Extinction rate of a population with threshold infection, erosion and triplet annihilation

Each site of an infinite chain is empty (0) or holds a particle (1). Strings of adjacent sites change as follows:
1 → 0 at rate 1
100 → 110, 001 → 011 and 101 → 111 at rate 1 each
10 → 00 and 01 → 00 at rate 0.75 each
111 → 000 at rate 2
Bound the gap α above the empty state: the supremum of the rates at which the mean particle number decays exponentially from every finite start.

Bounds are rounded outwards (lower ones down, upper ones up). Percentages come from the printed bounds.

Let [w] count the occurrences of a pattern w, with * for any site, and let a prime denote the expected rate of change. Empty sites can be eliminated, as in [10] = [1] − [11]. Then
[1]′ = −0.5[1] − 0.5[11] − [1*1] − 5[111]
[11]′ = 2[1] − 5.5[11] − 2.5[111] − 4[1111]
[1*1]′ = 2[11] − 5[1*1] − 2.5[111] + 2[1**1] − 1.25[1*11] − 1.25[11*1] − 2[1111] − 2[1*111] − 2[111*1]
[111]′ = 2[11] + [1*1] − 9.5[111] − 2.5[1111] − 4[11111]

Lower bounds. These equations need not close. It is enough to find a combination F, at least a multiple of the particle number, with F′ ≤ −γF in every finite configuration; then α ≥ γ.
- F = [1] has F′ = −0.5[1] − 0.5[11] − [1*1] − 5[111]. On the configurations 1, 11, 101, 111, 1001, 1011, 1101, 1111, −F′/F is 0.50, 0.75, 1.00, 2.83, 0.50, 1.00, 1.00, 3.88. In general −F′ − 0.5F = 0.5[11] + [101] + 6[111] ≥ 0, so α ≥ 0.5.
- F = 8[1] − [11] = 7[1] + [01] has F′ = −6[1] + 1.5[11] − 8[1*1] − 37.5[111] + 4[1111]. On the configurations 1, 11, 101, 111, 1001, 1011, 1101, 1111, −F′/F is 0.75, 0.70, 1.25, 2.75, 0.75, 1.07, 1.07, 3.67. In general −F′ − 0.7F = 0.4[010] + 8[101] + 41.1[111] + 4[0111] ≥ 0, so α ≥ 0.7.
- F = 12[1] − 3[11] − 3[1*1] − [111] = 5[1] + 4[01] + 3[001] + 4[011] has F′ = −12[1] + 2.5[11] + 2[1*1] − 35.5[111] − 6[1**1] + 3.75[1*11] + 3.75[11*1] + 20.5[1111] + 6[1*111] + 6[111*1] + 4[11111]. On the configurations 1, 11, 101, 111, 1001, 1011, 1101, 1111, −F′/F is 1.00, 1.02, 1.05, 2.48, 1.25, 1.13, 1.13, 2.76. In general −F′ − F = 0.5[011] + [101] + 28.25[0111] + 6[1001] + 2.25[1011] + 6[00111] + 2.25[01101] + 16[01111] + 3.75[11100] ≥ 0, so α ≥ 1.

Upper bounds. Ending the process once its particles span more than 3 sites only speeds the decay. The shapes 1, 11, 101, 111 then have the generator G = [[−4.5,2,0,0], [3.5,−5.5,0,2], [5,0,−8,1], [0,3.5,1,−8.5]]. The vector f = (13, 18, 12, 11) has −Gf = (22.5, 31.5, 20, 18.5) ≤ 1.75f, so α ≤ 1.75. Widths 2, 4, 6, 9, 12 with f optimized give 2.31, 1.51, 1.388, 1.3643, 1.36228 (the last in 4 s).

An F with F′ ≥ −γF likewise gives α ≤ γ. Linear programs over the patterns up to each length, verified in integers, give:
length | α ≥ | α ≤ | seconds
1 | 0.500 | 7.00 | 0.2
2 | 0.708 | 2.75 | 0.2
3 | 1.01 | 2.12 | 0.2
4 | 1.336 | 1.54 | 0.2
5 | 1.3586 | 1.438 | 0.3
6 | 1.36150 | 1.391 | 0.8
8 | 1.36208 | 1.3670 | 13

So 1.36208 ≤ α ≤ 1.36228, a width of 0.015% of the upper bound. Counts of single sites reach 37% of the upper bound.